One hole at infinite repulsion on a graph of six sites and six bonds

Five electrons, at most one to a site, move with the hopping T for each spin, whose one-particle matrix is also called T. For this Hamiltonian H, enclose the lowest eigenvalue E₀, and compare it with the fully polarized states, for
  (a) T = (c₁†c₂ + c₂†c₃ + c₂†c₄ + 2c₂†c₅ + 2c₂†c₆ + 2c₅†c₆ + h.c.)
  (b) T = (c₁†c₂ + c₂†c₃ + c₂†c₄ + c₂†c₅ + c₂†c₆ + c₅†c₆ + h.c.)
  (c) T = (c₁†c₂ + 2c₂†c₃ + c₂†c₄ + 3c₂†c₅ + 3c₂†c₆ + 3c₅†c₆ + h.c.)
  (d) T = (c₁†c₂ + 3c₂†c₃ + 3c₂†c₄ + c₂†c₅ + c₂†c₆ + 3c₅†c₆ + h.c.)

Bounds are rounded outwards (lower ones down, upper ones up). Percentages come from the rounded numbers as printed.

(a) Split a state by the hole's site. Each hop maps one part unitarily onto another, so by Cauchy–Schwarz the energy is at least that of one particle whose amplitudes are the parts' norms, with every hopping negative (Nagaoka). For a positive vector, the least ratio of image to vector bounds that matrix from below. The negative hoppings map (4, 17, 4, 4, 15, 15) to (−17, −72, −17, −17, −64, −64), so E₀ ≥ −64/15 ≥ −4.2667.

Among polarized electrons the hole moves with −T. Here −T already has only negative hoppings, so a polarized state is a ground state. The amplitudes (2, 8, 2, 2, 7, 7) go to (−8, −34, −8, −8, −30, −30), and ⟨H⟩ = −740/174 = −370/87 ≤ −4.2528.

Hence −4.2667 ≤ E₀ ≤ −4.2528, a gap of 0.33% of the trial energy's depth below the spectrum's mean (at 0). Numerically (uncertified) E₀ ≈ −4.2542, so the lower bound has 90% of the slack.

(b) The negative hoppings map (6, 15, 6, 6, 10, 10) to (−15, −38, −15, −15, −25, −25), so E₀ ≥ −38/15 ≥ −2.5334.

Here −T already has only negative hoppings, so a polarized state is a ground state. The amplitudes (2, 5, 2, 2, 3, 3) go to (−5, −12, −5, −5, −8, −8), and ⟨H⟩ = −138/55 ≤ −2.5090.

Hence −2.5334 ≤ E₀ ≤ −2.5090, a gap of 0.97% of the trial energy's depth below the spectrum's mean (at 0). Numerically E₀ ≈ −2.5141, so the lower bound has 79% of the slack.

(c) The negative hoppings map (3, 19, 6, 3, 17, 17) to (−19, −120, −38, −19, −108, −108), so E₀ ≥ −108/17 ≥ −6.3530.

Here −T already has only negative hoppings, so a polarized state is a ground state. The amplitudes (1, 7, 2, 1, 6, 6) go to (−7, −42, −14, −7, −39, −39), and ⟨H⟩ = −804/127 ≤ −6.3307.

Hence −6.3530 ≤ E₀ ≤ −6.3307, a gap of 0.35% of the trial energy's depth below the spectrum's mean (at 0). Numerically E₀ ≈ −6.3384, so the lower bound has 65% of the slack.

(d) The negative hoppings map (5, 23, 14, 14, 12, 12) to (−23, −113, −69, −69, −59, −59), so E₀ ≥ −69/14 ≥ −4.9286.

Here −T already has only negative hoppings, so a polarized state is a ground state. The amplitudes (2, 8, 5, 5, 4, 4) go to (−8, −40, −24, −24, −20, −20), and ⟨H⟩ = −736/150 = −368/75 ≤ −4.9066.

Hence −4.9286 ≤ E₀ ≤ −4.9066, a gap of 0.45% of the trial energy's depth below the spectrum's mean (at 0). Numerically E₀ ≈ −4.9129, so the lower bound has 71% of the slack.